Raising a lower bound one operator at a time: the out-of-plane π and unpaired electrons of the triplet [CH]=N[CH]O with its H5–C1–N–C3 dihedral at 88°

The triplet C₂H₃NO (SMILES [CH]=N[CH]O, with its heavy atoms numbered from the left), turned about its C1–N bond so that the dihedral H5–C1–N–C3 is 88° (from 0°). Bond lengths in Å: N–C3 1.31. We keep 6 electrons in 5 localized ROHF/6-31G* orbitals of the triplet, and freeze the other 24. Filled in the mean field: 1 = p(O), 2 = π(N–C3). Half filled: 3 = p(C1), 4 = sp(C1). Empty: 5 = π*(N–C3).

Let a_p and b_p remove an up and a down electron from orbital p, and E_pq = a_p†a_q + b_p†b_q. Then H = Σ h_pq E_pq + ½ Σ (pq|rs) (E_pq E_rs − δ_qr E_ps) is defined by these rounded integrals, with h_pq = h_qp and (pq|rs) = (qp|rs) = (rs|pq). Any others are set to zero. That can drop small repulsion integrals, apart from their mean field, which we add to h. With that and the rounding, this H is only a model of the active space. Energies are in millihartree.
h11 = −2133, h22 = −2143, h33 = −1705, h44 = −1757, h55 = −1735, h12 = −39, h13 = 1, h14 = −8, h15 = 4, h23 = −1, h24 = 14, h25 = −85, h34 = 5, h35 = −2, h45 = 47
(11|11) = 714, (11|22) = 256, (11|33) = 168, (11|44) = 180, (11|55) = 338, (22|22) = 504, (22|33) = 335, (22|44) = 325, (22|55) = 464, (33|33) = 500, (33|44) = 450, (33|55) = 292, (44|44) = 525, (44|55) = 294, (55|55) = 500
(12|12) = 8, (14|14) = 12, (15|15) = 43, (23|23) = 7, (24|24) = 45, (25|25) = 121, (34|34) = 38, (35|35) = 6, (45|45) = 47
(11|12) = 8, (11|13) = 7, (11|14) = −60, (11|15) = 99, (11|23) = −5, (11|24) = 42, (11|25) = −44, (11|34) = −5, (11|35) = 8, (11|45) = −63, (22|12) = −9, (22|13) = −2, (22|14) = 14, (22|15) = −46, (22|23) = −3, (22|24) = 33, (22|25) = 84, (22|34) = −4, (22|45) = −4, (33|12) = −16, (33|13) = −2, (33|14) = 23, (33|15) = −19, (33|23) = 7, (33|24) = −57, (33|25) = 45, (33|34) = 8, (33|35) = −10, (33|45) = 63, (44|12) = −13, (44|13) = −2, (44|14) = 27, (44|15) = −15, (44|23) = 6, (44|24) = −74, (44|25) = 20, (44|34) = 7, (44|35) = −7, (44|45) = 77, (55|12) = 8, (55|13) = −2, (55|14) = 8, (55|15) = −41, (55|23) = −6, (55|24) = 54, (55|25) = 14, (55|34) = −5, (55|35) = 7, (55|45) = −42
(12|15) = −5, (12|24) = 9, (12|25) = −26, (12|35) = 2, (12|45) = −13, (13|15) = 2, (13|34) = 2, (14|15) = −20, (14|24) = −6, (14|45) = 7, (15|24) = −8, (15|25) = −2, (15|45) = 3, (23|24) = −4, (23|25) = 3, (23|34) = −7, (23|45) = 5, (24|25) = −13, (24|34) = −2, (24|35) = 5, (24|45) = −38, (25|34) = 3, (25|35) = −5, (25|45) = 41, (34|35) = 8, (34|45) = 2, (35|45) = −5

E₀ is the lowest energy of this finite-basis H for N↑ = 4 up and N↓ = 2 down electrons. Write u_p = a_p†a_p and d_p = b_p†b_p for the occupations. ⟨H⟩ is linear in the moments, the expectation values of normal-ordered products, which make up the reduced density matrices (RDMs). As H is real, we can take the state to be real, so that a product and its adjoint have the same moment. Minimizing ⟨H⟩ over all values of the moments that meet a chosen set of necessary conditions is a semidefinite program, and gives a lower bound (the variational 2-RDM method, or bootstrap).

The N-representability conditions that we impose are:
- Sum rules: ⟨(N↑ − 4)X⟩ = ⟨(N↓ − 2)X⟩ = 0, where X is 1, a_p†a_q or b_p†b_q.
- Box bounds: a product of occupations has a moment between 0 and 1, and any other moment is within ±0.5.
- ⟨A†A⟩ ≥ 0 for each single operator A that is a product of one or two creators or annihilators.
- The square O†O has ⟨O†O⟩ ≥ 0 for every real combination O of the operators in a chosen basis, so that their moment matrix ⟨A†B⟩ is positive semidefinite. It has a block for each way of changing N↑ and N↓: a†a (with b†b and 1), a†b, b†a, aa, ba, bb, a†a†, a†b†, b†b†, a, b, a† and b†. Complete blocks give the P (pair), Q (hole pair) and G (particle–hole) conditions.

This H is small enough to diagonalize, so we do that first. To make a trial state, we take the main kets of the exact lowest state, and optimize and round their amplitudes. This trial state, which we don't normalize, gives an upper bound. In its kets, pq creates the singlet pair a_p†b_q† + a_q†b_p†, pp creates a_p†b_p†, and a lone p creates a_p†.
ψ = 200|11 22 3 4⟩ − 29|11 55 3 4⟩ + 24|11 24 3 5⟩ − 12|11 22 3 5⟩ − 12|11 55 2 3⟩ + 8|11 25 3 4⟩ − 5|22 55 3 4⟩ − 4|11 44 3 5⟩ − 3|11 44 2 3⟩ − 3|11 44 2 5⟩ − 3|14 22 3 5⟩ + 2|11 33 2 5⟩ + 2|11 34 2 5⟩ − 2|12 55 3 4⟩ − 2|22 44 3 5⟩ + |15 44 2 3⟩ − |22 45 1 3⟩
Its energy is U ≈ −7452.591, and its correlation energy, counted from its first ket, is 29. The orbitals hold 2.00, 1.94, 1.00, 0.99 and 0.07 electrons. By the gap we mean U minus the lower bound, and by a gain or loss a rise or fall of the lower bound. We also solve with complete blocks beforehand, and use that bound and E₀ to judge our progress and decide when to stop.

We start from 83 operators, and add 30 by a quick search that, after each solve, takes the candidate with the highest estimated gain per operator. That gives this basis:
Complete blocks: a, b, a†, b†
Block a†a: all but a1†a3, a2†a1, a4†a2, a4†a3, a5†a1, a5†a3, a5†a4, b1†b2, b1†b3, b3†b1, b3†b2, b3†b4, b4†b2, b5†b1 and b5†b4
Block a†b: all but a1†b2, a2†b4, a3†b1, a3†b2, a3†b4, a5†b1 and a5†b3
Block b†a: b1†a1, b1†a4, b2†a2, b2†a5, b3†a3, b4†a1, b4†a4, b5†a2, b5†a5
Block aa: a4a1, a5a2
Block ba: b1a1, b4a1, b2a2, b5a2, b3a3, b1a4, b4a4, b2a5, b5a5
Block bb: b4b1, b5b2
Block a†a†: a1†a4†, a2†a5†
Block a†b†: a1†b1†, a1†b2†, a1†b4†, a2†b2†, a2†b5†, a3†b2†, a3†b3†, a4†b1†, a4†b4†, a5†b1†, a5†b2†, a5†b4†, a5†b5†
Block b†b†: b1†b4†, b2†b5†
The bound is then −7462.65.

At each step we look for single operators or small groups that would rule out the current minimizer, and shortlist them, mainly by cheap estimates that use ψ. We try each candidate by solving again, and keep the one that raises the bound most per operator. Those that we show or work through are picked afterwards: the winner, and a sample that favours large gains and violations. Choices are made before rounding, and ties or very near ties are broken arbitrarily. Gains, losses and computed bounds follow from the rounded gaps, so a very small gain or loss shows as zero. Moments, matrix entries, weights and other diagnostics are each rounded from unrounded values, so they can disagree in the last digits, or show as zero when small. Numbers are computed in floating point unless they are called proved. Proved bounds are rounded outwards, and the windows between them come from the printed numbers, as do percentages. By the minimizer we mean the optimal moments, taken near their analytic centre if they aren't unique.

The dual solution is a certificate: it writes ⟨H⟩ as the bound plus nonnegative terms, such as weighted squares. A term's slack is its value in ψ, so the slacks add up to the gap and show where the bound, or ψ, falls short. In a tight certificate, an operator's square can therefore have a large weight only if the operator nearly annihilates ψ. A certificate's split into squares isn't unique, so squares that we quote in different places can come from different splits.

Step 1. The gap is 10.06. We try 29 candidates, and show 10.
(a) The minimizer has ⟨a1†b1†b3a5⟩ = −0.5 (0.00 in ψ; coefficient 4 in ⟨H⟩, counting every term with this moment), ⟨d1⟩ = 0.99, ⟨d3⟩ = 0.01, ⟨u1d3⟩ = 0.00 and ⟨u5d1⟩ = 0.06. For O = a1†b3 − 0.4 a5†b1,
⟨O†O⟩ = [⟨d3⟩ − ⟨u1d3⟩] + 0.16[⟨d1⟩ − ⟨u5d1⟩] + 0.8⟨a1†b1†b3a5⟩ = 0.01 + 0.15 − 0.40 = −0.24, against 0.15 in ψ.
Adding a5†b1 gains 2.79.
(b) The minimizer has ⟨a2†b1†b4a4⟩ = 0.08 (0.00 in ψ; coefficient −12 in ⟨H⟩), ⟨u2⟩ = 0.97, ⟨d4⟩ = 0.02, ⟨u2u4⟩ = 0.95 and ⟨d1d4⟩ = 0.02. For O = b1†b4 − 0.9 a4†a2,
⟨O†O⟩ = [⟨d4⟩ − ⟨d1d4⟩] + 0.81[⟨u2⟩ − ⟨u2u4⟩] − 1.8⟨a2†b1†b4a4⟩ = 0.000 + 0.016 − 0.144 = −0.128, against 0.016 in ψ.
Adding a4†a2 gains 2.18.
(c) The minimizer has ⟨a1†b3†b1a5⟩ = −0.5 (0.00 in ψ; coefficient 4 in ⟨H⟩), ⟨u1⟩ = 1.00, ⟨u5⟩ = 0.07, ⟨u1d1⟩ = 0.99 and ⟨u5d3⟩ = 0.01. For O = b1†a1 − 0.9 b3†a5,
⟨O†O⟩ = [⟨u1⟩ − ⟨u1d1⟩] + 0.81[⟨u5⟩ − ⟨u5d3⟩] + 1.8⟨a1†b3†b1a5⟩ = 0.01 + 0.05 − 0.90 = −0.84, against 0.038 in ψ.
Adding b3†a5 gains 1.93.
Gains from other candidates: a4†a3 → 0.40; b1†b3 → 2.22; b4†b2 → 1.77; a2†b4 → 1.50; a5†b3 → 2.22; a1†b3† → 2.03; a2†b1† → 0.76.
We keep a5†b1, which moves an electron from p(O) to π*(N–C3) and flips its spin. To see why a1†b5 and a5†b1 go together, note that a1†b5|22 55 3 4⟩ = −a5†b1|11 22 3 4⟩. These kets have amplitudes −5 and 200 in ψ, so they cancel in a1†b5 − 0.025 a5†b1. Its square averages to 0.00010 in ψ, against 0.00069 for a1†b5 alone. The new certificate has a5†b1 in the square of a1†b5 − 0.67 a1†b1 + 0.38 a4†b4 + 0.16 a1†b3 − 0.06 a5†b1 + …, with weight 205, and its cross terms with a5†b1 supply all of the coefficient 4 of ⟨a1†b1†b3a5⟩ in ⟨H⟩.

Step 2. The gap is 7.27. We try 30 candidates, and show 8.
Slack in each block or other part of the certificate, leaving out any that rounds to zero: box bounds 2.0, a†a 3.6, a†b 0.9, b†a 0.1, a†b† 0.7.
(a) The minimizer has ⟨a1†b3†b1a5⟩ = −0.5 (0.00 in ψ; coefficient 4 in ⟨H⟩). For A = a1†b3† and B = a5†b1†,
⟨A†A⟩ = 1 − ⟨u1⟩ − ⟨d3⟩ + ⟨u1d3⟩ = 0.00
⟨A†B⟩ = ⟨a1†b3†b1a5⟩ = −0.5, ⟨B†B⟩ = 1 − ⟨u5⟩ − ⟨d1⟩ + ⟨u5d1⟩ = 0.00
So O = A + B has ⟨O†O⟩ = −1.0, against less than 0.01 in ψ.
Adding a1†b3† gains 2.04.
(b) The minimizer has ⟨a1†b3†b1a5⟩ = −0.5 (0.00 in ψ; coefficient 4 in ⟨H⟩), ⟨d1⟩ = 0.99, ⟨d3⟩ = 0.01, ⟨u1d1⟩ = 0.99 and ⟨u5d3⟩ = 0.01. For O = a1†b1 − a5†b3,
⟨O†O⟩ = [⟨d1⟩ − ⟨u1d1⟩] + [⟨d3⟩ − ⟨u5d3⟩] + 2⟨a1†b3†b1a5⟩ = 0.00 + 0.00 − 1.00 = −1.00, against less than 0.01 in ψ.
Adding a5†b3 gains 2.24.
(c) The minimizer has ⟨a2†b1†b4a4⟩ = 0.09 (0.00 in ψ; coefficient −12 in ⟨H⟩), ⟨u2⟩ = 0.97, ⟨d4⟩ = 0.02, ⟨u2u4⟩ = 0.95 and ⟨d1d4⟩ = 0.02. For O = b1†b4 − 0.9 a4†a2,
⟨O†O⟩ = [⟨d4⟩ − ⟨d1d4⟩] + 0.81[⟨u2⟩ − ⟨u2u4⟩] − 1.8⟨a2†b1†b4a4⟩ = 0.000 + 0.016 − 0.162 = −0.146, against 0.016 in ψ.
Adding a4†a2 gains 2.19.
Gains from other candidates: a5†a4 → 1.84; b1†b3 → 2.20; b3†a5 → 1.94; b3a1 and b1a5 → 1.95; a4†b2† → 1.12.
We keep a5†b3, which moves an electron from p(C1) to π*(N–C3) and flips its spin.

If a square averages to −v at the minimizer, forcing it up to zero should raise the bound by about kv²/2, where k is its stiffness. A new operator often gains more than that, since it allows other squares too. One extra solve gives the stiffness of every square: 1/k = gᵀ(∇²Φ)⁻¹g, where g is the gradient of that average with respect to the independent moments, and Φ = −μ Σ log det is the interior-point solver's barrier, summed over the blocks and scalar inequalities, at the central path's point with μ = gap/200. These estimates can be a poor guide, so we leave them out at steps where box bounds account for much of the gap, and out of a step's table, or its set of worked examples, if that has an estimate far above the gap.

Step 3. The gap is 5.03. We try 29 candidates, and show 12.
Terms with most slack, taking at most one from each block: the square of d5 + 0.99 d1 + 0.98 u1 − 3.78 + … with weight 187 has 1.5; the square of a4†b4 + 0.64 a4†b2 + 0.33 a3†b5 − 0.29 a4†b3 + … with weight 131 has 0.6.
(a) The minimizer has ⟨a2†a4⟩ = −0.005 (−0.015 in ψ; coefficient 28 in ⟨H⟩) and ⟨u2d2⟩ = 0.940 (0.956 in ψ). For A = a4†b2†, B = a2†b2†, C = a5†b4† and D = a5†b5†,
⟨A†A⟩ = 1 − ⟨u4⟩ − ⟨d2⟩ + ⟨u4d2⟩ = 0.018
⟨A†B⟩ = −⟨a2†a4⟩ + ⟨d2a2†a4⟩ = 0.0028, ⟨B†B⟩ = 1 − ⟨u2⟩ − ⟨d2⟩ + ⟨u2d2⟩ = 0.025
⟨A†C⟩ = ⟨a4†b2†b4a5⟩ = 0.124, ⟨B†C⟩ = ⟨a2†b2†b4a5⟩ = 0.038, ⟨C†C⟩ = 1 − ⟨u5⟩ − ⟨d4⟩ + ⟨u5d4⟩ = 0.93
⟨A†D⟩ = ⟨a4†b2†b5a5⟩ = −0.063, ⟨B†D⟩ = ⟨a2†b2†b5a5⟩ = −0.145, ⟨C†D⟩ = −⟨b4†b5⟩ + ⟨u5b4†b5⟩ = 0.00, ⟨D†D⟩ = 1 − ⟨u5⟩ − ⟨d5⟩ + ⟨u5d5⟩ = 0.93
So O = A + 0.9B − 0.2C + 0.2D has ⟨O†O⟩ = −0.023, against 0.0051 in ψ.
Adding a4†b2† would give the enlarged matrix the lowest eigenvalue −0.016, whose eigenvector's square has stiffness 4400, which suggests a gain of 0.56. It gains 1.02.
(b) The minimizer has ⟨a2†b1†b4a4⟩ = 0.09 (0.00 in ψ; coefficient −12 in ⟨H⟩), ⟨u2⟩ = 0.97, ⟨d4⟩ = 0.02, ⟨u2u4⟩ = 0.95 and ⟨d1d4⟩ = 0.02. For O = b1†b4 − 0.9 a4†a2,
⟨O†O⟩ = [⟨d4⟩ − ⟨d1d4⟩] + 0.81[⟨u2⟩ − ⟨u2u4⟩] − 1.8⟨a2†b1†b4a4⟩ = 0.000 + 0.016 − 0.162 = −0.146, against 0.016 in ψ.
Adding a4†a2 would give eigenvalue −0.11 and stiffness 160, so we expect 1.0. It gains 2.15.
Gains from other candidates: a5†a4 → 1.82; b1†b2 → 0.43; b1†b3 → 0.21; a2†b4 → 1.56; b2a4 and b4a5 → 0.65; b4a5 → 0.13; b3b1 and b3b2 → 0.25; a2†b1† → 0.72; a3†b1† → 0.41; a4†b5† → 0.37.
We keep a4†a2, which moves an electron from π(N–C3) to sp(C1). The new certificate has a4†a2 in the square of u1 + 0.95 d5 + 0.7 a4†a2 − 3.19 + …, with weight 153.

Step 4. The gap is 2.876. We try 30 candidates, and show 13.
Terms with most slack: the square of d1 + 0.96 d5 + 0.94 u1 − 3.69 + … with weight 206 has 0.9; the square of a4†b4 − 0.84 a4†b5 + 0.64 a3†b5 + 0.48 a4†b2 + … with weight 88 has 0.34.
(a) The minimizer has ⟨u3b2†b4⟩ = −0.007 (−0.022 in ψ; coefficient −114 in ⟨H⟩). For A = b2†b4, B = u3, C = d1 and D = a5†a4,
⟨A†A⟩ = ⟨d4⟩ − ⟨d2d4⟩ = 0.0163
⟨A†B⟩ = ⟨u3b2†b4⟩ = −0.0068, ⟨B†B⟩ = ⟨u3⟩ = 0.994
⟨A†C⟩ = ⟨d1b2†b4⟩ = −0.0138, ⟨B†C⟩ = ⟨u3d1⟩ = 0.9886, ⟨C†C⟩ = ⟨d1⟩ = 0.995
⟨A†D⟩ = ⟨a4†b2†b4a5⟩ = 0.1193, ⟨B†D⟩ = ⟨u3a4†a5⟩ = −0.043, ⟨C†D⟩ = ⟨d1a4†a5⟩ = −0.040, ⟨D†D⟩ = ⟨u4⟩ − ⟨u4u5⟩ = 0.94
So O = A − 0.5B + 0.5C − 0.13D has ⟨O†O⟩ = −0.0033, against 0.0017 in ψ.
Adding a5†a4 would give eigenvalue −0.0081 and stiffness 7600, so we expect 0.25. It gains 1.109.
(b) The minimizer has ⟨b2†b4†b5b3⟩ = −0.029 (0.000 in ψ; coefficient 4 in ⟨H⟩), ⟨d3⟩ = 0.004, ⟨d4⟩ = 0.019, ⟨d2d3⟩ = 0 and ⟨d4d5⟩ = 0.001. For O = b2†b3 + 0.8 b5†b4,
⟨O†O⟩ = [⟨d3⟩ − ⟨d2d3⟩] + 0.64[⟨d4⟩ − ⟨d4d5⟩] + 1.6⟨b2†b4†b5b3⟩ = 0.004 + 0.012 − 0.046 = −0.030, against 0.0084 in ψ.
Adding b5†b4 would give eigenvalue −0.022 and stiffness 250, so we expect 0.061. It gains 0.103.
(c) The minimizer has ⟨u4b1†b2⟩ = 0.009 (0.002 in ψ; coefficient −26 in ⟨H⟩). For A = b1†a4 and B = b2†a4,
⟨A†A⟩ = ⟨u4⟩ − ⟨u4d1⟩ = 0.00237
⟨A†B⟩ = −⟨u4b1†b2⟩ = −0.0091, ⟨B†B⟩ = ⟨u4⟩ − ⟨u4d2⟩ = 0.0287
So O = A + 0.3B has ⟨O†O⟩ = −0.00051, against 0.0018 in ψ.
Adding b2†a4 would give eigenvalue −0.0030 and stiffness 23000, so we expect 0.10. It gains 0.117.
Gains from other candidates: b1†b2 → 0.426; b1†b3 → 0.270; b3†b4 → 0.137; b4†b2 → 0.975; a3†b4 → 0.585; b1†a5 → 0.066; a3†b4† → 0.188; a4†b2† → 0.400; b1†b2† and b1†b5† → 0.270; b1†b5† → 0.094.
We keep a5†a4, which moves an electron from sp(C1) to π*(N–C3).

Step 5. The gap is 1.767. We try 30 candidates, and show 10.
Slack by part: single operators 0.01, a†a 1.08, a†b 0.29, b†a 0.05, a†b† 0.34.
Terms with most slack: the square of d1 + 0.95 d5 − 0.51 a2†a5 − 1.76 + … with weight 149 has 0.43; the square of a1†b1† − 0.56 a3†b2† − 0.31 a5†b1† + 0.13 a1†b2† + … with weight 170 has 0.25.
(a) The minimizer has ⟨b1†b3⟩ = −0.023 (0.000 in ψ; coefficient 2 in ⟨H⟩), ⟨u3⟩ = 0.996, ⟨d3⟩ = 0.004, ⟨d1d3⟩ = 0.003 and ⟨u3b1†b3⟩ = 0.002. For O = b1†b3 − 0.7 u3 + 0.7,
⟨O†O⟩ = [⟨d3⟩ − ⟨d1d3⟩] + 0.49⟨u3⟩ + 0.49 − 1.4⟨u3b1†b3⟩ + 1.4⟨b1†b3⟩ − 0.98⟨u3⟩ = 0.001 + 0.488 + 0.490 − 0.003 − 0.032 − 0.976 = −0.032, against 0.0002 in ψ.
Adding b1†b3 would give eigenvalue −0.030 and stiffness 31, so we expect 0.014. It gains 0.181.
(b) The minimizer has ⟨a3†b2†b4a5⟩ = −0.05 (−0.01 in ψ; coefficient 10 in ⟨H⟩) and ⟨b1†b2†b5b4⟩ = −0.030 (−0.005 in ψ; coefficient 16 in ⟨H⟩). For A = a3†a5, B = b1†b5, C = a4†a5 and D = b4†b2,
⟨A†A⟩ = ⟨u5⟩ − ⟨u3u5⟩ = 0.0037
⟨A†B⟩ = ⟨a3†b5†b1a5⟩ = 0.0005, ⟨B†B⟩ = ⟨d5⟩ − ⟨d1d5⟩ = 0.0014
⟨A†C⟩ = −⟨u5a3†a4⟩ = −0.0020, ⟨B†C⟩ = ⟨a4†b5†b1a5⟩ = 0.0011, ⟨C†C⟩ = ⟨u5⟩ − ⟨u4u5⟩ = 0.020
⟨A†D⟩ = ⟨a3†b2†b4a5⟩ = −0.053, ⟨B†D⟩ = −⟨b1†b2†b5b4⟩ = 0.030, ⟨C†D⟩ = ⟨a4†b2†b4a5⟩ = 0.110, ⟨D†D⟩ = ⟨d2⟩ − ⟨d2d4⟩ = 0.95
So O = A − 0.9B − 0.6C + 0.15D has ⟨O†O⟩ = −0.0077, against 0.0079 in ψ.
Adding b4†b2 would give eigenvalue −0.0093 and stiffness 3900, so we expect 0.17. It gains 0.611.
Gains from other candidates: b5†a4 → 0.026; a2†a3† → 0.047; a3†a4† and a3†a5† → 0.127; a3†b1† → 0.276; a4†b2† → 0.267; a4†b5† → 0.137; b1†b5† → 0.060; b1†b5† and b2†b4† → 0.135.
We keep b4†b2, which moves an electron from π(N–C3) to sp(C1).

Step 6. The gap is 1.156. We try 31 candidates, and show 11.
Slack by part: a†a 0.71, a†b 0.22, b†a 0.05, a†b† 0.18.
Terms with most slack: the square of d1 + 0.8 d5 − 0.57 a2†a5 − 1.15 + … with weight 157 has 0.26; the square of a1†b1† − 0.34 a3†b2† − 0.26 a5†b1† + 0.12 a4†b4† + … with weight 293 has 0.13; the square of a3†b5 + 0.97 a1†b5 − 0.66 a1†b1 + 0.62 a3†b3 + … with weight 69 has 0.12.
(a) The minimizer has ⟨d3b1†b2⟩ = 0.0048 (0.000 in ψ; coefficient −32 in ⟨H⟩), ⟨d2⟩ = 0.9582 (0.962 in ψ), ⟨d3⟩ = 0.0024 and ⟨d1d2⟩ = 0.9563. For O = b1†b2 − 0.9 d3,
⟨O†O⟩ = [⟨d2⟩ − ⟨d1d2⟩] + 0.81⟨d3⟩ − 1.8⟨d3b1†b2⟩ = 0.0019 + 0.0019 − 0.0086 = −0.0048, against 0.0013 in ψ.
Adding b1†b2 would give eigenvalue −0.0070 and stiffness 8000, so we expect 0.20. It gains 0.304.
(b) The minimizer has ⟨b2†b4†b5b3⟩ = −0.014 (0.000 in ψ; coefficient 4 in ⟨H⟩), ⟨d4⟩ = 0.015, ⟨d2d3⟩ = 0.001 and ⟨d4d5⟩ = 0.001. For O = b2†b3 + 0.6 b5†b4,
⟨O†O⟩ = [⟨d3⟩ − ⟨d2d3⟩] + 0.36[⟨d4⟩ − ⟨d4d5⟩] + 1.2⟨b2†b4†b5b3⟩ = 0.0014 + 0.0050 − 0.0168 = −0.0104, against 0.0048 in ψ.
Adding b5†b4 would give eigenvalue −0.011 and stiffness 380, so we expect 0.023. It gains 0.150.
(c) The minimizer has ⟨u5b1†b3⟩ = −0.024 (0.000 in ψ; coefficient −4 in ⟨H⟩) and ⟨d2b1†b3⟩ = −0.018 (0.000 in ψ; coefficient −4 in ⟨H⟩). For A = b1†b3, B = u5, C = u3 and D = d2,
⟨A†A⟩ = ⟨d3⟩ − ⟨d1d3⟩ = 0.001
⟨A†B⟩ = ⟨u5b1†b3⟩ = −0.024, ⟨B†B⟩ = ⟨u5⟩ = 0.052
⟨A†C⟩ = ⟨u3b1†b3⟩ = 0.003, ⟨B†C⟩ = ⟨u3u5⟩ = 0.050, ⟨C†C⟩ = ⟨u3⟩ = 1.00
⟨A†D⟩ = ⟨d2b1†b3⟩ = −0.018, ⟨B†D⟩ = ⟨u5d2⟩ = 0.012, ⟨C†D⟩ = ⟨u3d2⟩ = 0.957, ⟨D†D⟩ = ⟨d2⟩ = 0.96
So O = A + 0.6B − 0.5C + 0.5D has ⟨O†O⟩ = −0.041, against 0.0048 in ψ.
Adding b1†b3 would give eigenvalue −0.029 and stiffness 31, so we expect 0.013. It gains 0.152.
Gains from other candidates: a1†a3 → 0.024; a4†a3 → 0.147; a3†b1 → 0.025; b2†a4 → 0.061; a2†b4† → 0.058; a3†b1† → 0.175; a4†b2† → 0.167; b1†b5† → 0.097.
We keep b1†b2, which moves an electron from π(N–C3) to p(O). Since b1†b2 puts an electron into the nearly full p(O), it nearly annihilates ψ, and its square averages to only 0.0012 there. The new certificate has b1†b2 in the square of b1†b2 + 0.44 d2 + 0.42 d5 + 0.29 b1†b5 + …, with weight 77, and its cross terms with b1†b2 supply −45 of the coefficient −78 of ⟨d1b2†b5⟩ in ⟨H⟩.

Step 7. The gap is 0.852. We try 29 candidates, and show 8.
(a) The minimizer has ⟨u5b1†b3⟩ = −0.023 (0.000 in ψ; coefficient −4 in ⟨H⟩) and ⟨d2b1†b3⟩ = −0.018 (0.000 in ψ; coefficient −4 in ⟨H⟩). For A = b1†b3, B = u5, C = u3 and D = d2,
⟨A†A⟩ = ⟨d3⟩ − ⟨d1d3⟩ = 0.000
⟨A†B⟩ = ⟨u5b1†b3⟩ = −0.023, ⟨B†B⟩ = ⟨u5⟩ = 0.051
⟨A†C⟩ = ⟨u3b1†b3⟩ = 0.002, ⟨B†C⟩ = ⟨u3u5⟩ = 0.049, ⟨C†C⟩ = ⟨u3⟩ = 1.00
⟨A†D⟩ = ⟨d2b1†b3⟩ = −0.018, ⟨B†D⟩ = ⟨u5d2⟩ = 0.012, ⟨C†D⟩ = ⟨u3d2⟩ = 0.959, ⟨D†D⟩ = ⟨d2⟩ = 0.96
So O = A + 0.6B − 0.5C + 0.5D has ⟨O†O⟩ = −0.041, against 0.0048 in ψ.
Adding b1†b3 would give eigenvalue −0.028 and stiffness 31, so we expect 0.012. It gains 0.052.
(b) The minimizer has ⟨a1†b4†b1a3⟩ = 0.0030 (0.0000 in ψ; coefficient 0 in ⟨H⟩) and ⟨u3d4⟩ = 0.0145 (0.0126 in ψ). For A = a1†b1 and B = a3†b4,
⟨A†A⟩ = ⟨d1⟩ − ⟨u1d1⟩ = 0.0004
⟨A†B⟩ = −⟨a1†b4†b1a3⟩ = −0.0030, ⟨B†B⟩ = ⟨d4⟩ − ⟨u3d4⟩ = 0.0002
So O = A + B has ⟨O†O⟩ = −0.0054, against 0.00055 in ψ.
Adding a3†b4 would give eigenvalue −0.0055 and stiffness 130, so we expect 0.002. It gains 0.151.
(c) The minimizer has ⟨b2†b4†b5b3⟩ = −0.012 (0.000 in ψ; coefficient 4 in ⟨H⟩). For A = b2†b3 and B = b5†b4,
⟨A†A⟩ = ⟨d3⟩ − ⟨d2d3⟩ = 0.002
⟨A†B⟩ = ⟨b2†b4†b5b3⟩ = −0.0124, ⟨B†B⟩ = ⟨d4⟩ − ⟨d4d5⟩ = 0.014
So O = A + 0.6B has ⟨O†O⟩ = −0.0078, against 0.0048 in ψ.
Adding b5†b4 would give eigenvalue −0.010 and stiffness 460, so we expect 0.023. It gains 0.111.
Gains from other candidates: a4†a3 → 0.129; a2†a3† → 0.010; a3†b1† → 0.085; a3†b5† → 0.016; a4†b2† → 0.088.
We keep a3†b4, which moves an electron from sp(C1) to p(C1) and flips its spin. Note that a3†b4|11 44 2 5⟩ = −a5†b2|11 22 3 4⟩. These kets have amplitudes −3 and 200 in ψ, so they cancel in a3†b4 − 0.015 a5†b2. Its square averages to less than 0.0000001 in ψ, against 0.00021 for a3†b4 alone. The new certificate has a3†b4 in the square of a3†b4 − 0.47 a3†b3 + 0.18 a1†b3 − 0.15 a3†b5 + …, with weight 105.

Step 8. The gap is 0.701. We try 30 candidates, and show 10.
(a) The minimizer has ⟨a1†a3†a5a2⟩ = −0.0019 (0.0000 in ψ; coefficient 4 in ⟨H⟩) and ⟨u5⟩ = 0.0495 (0.0467 in ψ). For A = a1†a3† and B = a2†a5†,
⟨A†A⟩ = 1 − ⟨u1⟩ − ⟨u3⟩ + ⟨u1u3⟩ = 0
⟨A†B⟩ = ⟨a1†a3†a5a2⟩ = −0.0019, ⟨B†B⟩ = 1 − ⟨u2⟩ − ⟨u5⟩ + ⟨u2u5⟩ = 0
So O = A + B has ⟨O†O⟩ = −0.0038, against 0 in ψ.
Adding a1†a3† would give eigenvalue −0.0019 and stiffness 5400, so we expect 0.010. It gains 0.008.
(b) For A = a1†b2, B = a4†b2, C = a2†b1 and D = a4†b1,
⟨A†A⟩ = ⟨d2⟩ − ⟨u1d2⟩ = 0.00081
⟨A†B⟩ = −⟨d2a1†a4⟩ = −0.00168, ⟨B†B⟩ = ⟨d2⟩ − ⟨u4d2⟩ = 0.0042
⟨A†C⟩ = −⟨a1†b1†b2a2⟩ = −0.0043, ⟨B†C⟩ = −⟨a2†b2†b1a4⟩ = −0.0005, ⟨C†C⟩ = ⟨d1⟩ − ⟨u2d1⟩ = 0.0273
⟨A†D⟩ = −⟨a1†b1†b2a4⟩ = −0.0013, ⟨B†D⟩ = ⟨b1†b2⟩ − ⟨u4b1†b2⟩ = 0.0022, ⟨C†D⟩ = −⟨d1a2†a4⟩ = 0.0149, ⟨D†D⟩ = ⟨d1⟩ − ⟨u4d1⟩ = 0.019
So O = A + 0.4B + 0.3C − 0.2D has ⟨O†O⟩ = −0.0010, against 0.00057 in ψ.
Adding a1†b2 would give eigenvalue −0.0015 and stiffness 1.0, so we expect less than 0.001. It gains 0.152.
(c) The minimizer has ⟨b1†b3⟩ = −0.012 (0.000 in ψ; coefficient 2 in ⟨H⟩), ⟨u3⟩ = 0.999, ⟨d1⟩ = 0.998, ⟨d3⟩ = 0.001, ⟨u3d1⟩ = 0.997, ⟨u3d3⟩ = 0.001 and ⟨u3b1†b3⟩ = 0.001. For O = a3†b1† − a3†b3†,
⟨O†O⟩ = [1 − ⟨u3⟩ − ⟨d1⟩ + ⟨u3d1⟩] + [1 − ⟨u3⟩ − ⟨d3⟩ + ⟨u3d3⟩] − 2[⟨u3b1†b3⟩ − ⟨b1†b3⟩] = 0.000 + 0.001 − 0.026 = −0.025, against 0.0002 in ψ.
Adding a3†b1† would give eigenvalue −0.014 and stiffness 110, so we expect 0.011. It gains 0.055.
Gains from other candidates: a4†a3 → 0.035; a5†a1 → 0.096; b1†b3 → 0.034; a2†b4 → 0.133; a3†b2 → 0.055; a1†b5† → 0.115; a2†b4† → 0.041.
We keep a1†b2, which moves an electron from π(N–C3) to p(O) and flips its spin. Since a1†b2 puts an electron into the nearly full p(O), it nearly annihilates ψ, and its square averages to only 0.0009 there. The new certificate has a1†b2 in the square of a1†b2 + 0.43 a4†b2 + 0.33 a1†b5 + 0.14 a2†b5 + …, with weight 155, and its cross terms with a1†b2 supply −44 of the coefficient −52 of ⟨a1†b5†b2a2⟩ in ⟨H⟩.

Step 9. The gap is 0.549. We try 31 candidates, and show 10.
Slack by part: single operators 0.01, a†a 0.35, a†b 0.13, a†b† 0.06.
Terms with most slack: the square of u2 + 0.97 u5 + 0.96 u1 − 3.84 + … with weight 168 has 0.12; the square of a3†b5 + 0.51 a1†b5 − 0.49 a3†b4 + 0.33 a3†b3 + … with weight 161 has 0.07; the square of a1†b1† − 0.24 a5†b1† + 0.22 a2†b2† + 0.13 a1†b2† + … with weight 447 has 0.05.
add | lowest eigenvector of the enlarged matrix | eigenvalue −v | eigenvector's square in ψ | k | kv²/2 | gain
a5†a3 | 0.7 b2†b4 − 0.3 u3 − 0.3 b2†b3 + 0.03 a5†a3 + … | −0.00067 | 0.00043 | 94000 | 0.021 | 0.055
b1†b3 | 0.7 b1†b3 − 0.5 u3 + 0.4 u5 + 0.2 d2 + … | −0.012 | 0.0003 | 20 | 0.001 | 0.021
a2†b4 | 0.7 a2†b4 − 0.5 a3†b5 + 0.4 a3†b3 − 0.2 a5†b3 + … | −0.0029 | 0.00005 | 330 | 0.001 | 0.117
a1†a2† | 0.7 a1†a2† + 0.6 a1†a4† + 0.4 a2†a5† | −0.00026 | 0 | 340000 | 0.011 | 0.016
a1†a3† | 0.7 a1†a3† + 0.7 a2†a5† + … | −0.0021 | 0 | 5800 | 0.013 | 0.010
a1†a5† | 0.7 a1†a5† + 0.6 a2†a5† − 0.4 a1†a4† | −0.00029 | 0 | 310000 | 0.013 | 0.019
a2†b4† | 0.7 a2†b2† + 0.6 a4†b4† − 0.3 a2†b4† + 0.2 a4†b1† + … | −0.00025 | 0.000040 | 300000 | 0.009 | 0.017
a3†b1† | 0.7 a3†b1† − 0.7 a3†b3† + 0.1 a5†b2† − 0.05 a2†b2† + … | −0.0094 | 0.00010 | 130 | 0.006 | 0.038
a4†b2† | 0.7 a4†b2† + 0.6 a1†b1† − 0.3 a2†b2† − 0.1 a3†b3† + … | −0.00085 | 0.00010 | 55000 | 0.020 | 0.076
b1†b2†, b1†b5†, b4†b5† | 0.7 b1†b5† − 0.6 b1†b2† − 0.5 b1†b4† + 0.2 b2†b5† + … | −0.00039 | 0.00013 | 190000 | 0.014 | 0.023
We keep a2†b4, which moves an electron from sp(C1) to π(N–C3) and flips its spin.

With 9 operators added, the bound is −7453.023 and the gap is 0.432. We stop here, because little is left to gain in this way.

To judge what completing one block would gain, we can add up kv²/2 over the negative eigenvectors that it would have at the last minimizer:
block | lowest eigenvalue | Σ kv²/2 | gain
a†a | −0.0030 | <0.001 | 0.208
a†b | −0.0021 | <0.001 | 0.050
b†a | −0.0010 | 0.002 | 0.038
aa | 0.010 | 0 | 0.000
ba | −0.00036 | <0.001 | 0.002
bb | −0.00043 | <0.001 | 0.041
a†a† | −0.0017 | 0.026 | 0.094
a†b† | −0.0032 | 0.001 | 0.200
b†b† | −0.00030 | <0.001 | 0.023
Completing every block, which gives all of P, Q and G, would leave a gap of 0.167. Adding the T1 and T2 conditions as well, ⟨O†O + OO†⟩ ≥ 0 for every cubic O, would leave 0.167.

To see which of the first 8 choices still matter, we take each out of the final basis in turn:
operators | gain when added | loss if removed now
a5†b1 | 2.79 | 2.273
a5†b3 | 2.24 | 2.066
a4†a2 | 2.15 | 0.146
a5†a4 | 1.109 | 0.263
b4†b2 | 0.611 | 0.338
b1†b2 | 0.304 | 0.166
a3†b4 | 0.151 | 0.125
a1†b2 | 0.152 | 0.136

The sum-of-squares certificate for the conditions that we chose, rounded to rational numbers and verified in exact arithmetic, proves E₀ ≥ −7453.024. These are some of its main squares:
weight | operator | slack
484 | a2†b5 − 0.14 a5†b2 + 0.09 a1†b2 − 0.07 a5†b4 + … | 0.001
440 | a4†b5 + 0.17 a1†b5 − 0.1 a4†b4 − 0.1 a5†b4 + … | 0.008
207 | u5 + 0.89 u1 + 0.82 u2 − 3.12 + … | 0.065
140 | a2†b2† − 0.67 a1†b2† + 0.41 a2†b5† + 0.31 a5†b2† + … | 0.004
136 | a2†a5 − 0.74 d1 − 0.57 d5 + 1.08 + … | 0.047
57 | a4†a5 − 0.53 d5 + 0.43 b1†b5 + 0.79 + … | 0.018
Note that a2†b5|11 55 3 4⟩ = −a5†b2|11 22 3 4⟩. These kets have amplitudes −29 and 200 in ψ, so they cancel in a2†b5 − 0.14 a5†b2. Its square averages to 0.00012 in ψ, against 0.020 for a2†b5 alone.

With the trial state, we have proved −7453.024 ≤ E₀ ≤ −7452.591, a window of 0.433, or 1.5% of ψ's correlation energy. Our earlier diagonalization gave E₀ ≈ −7452.759, so the lower bound is off by 0.265 and the upper by 0.168.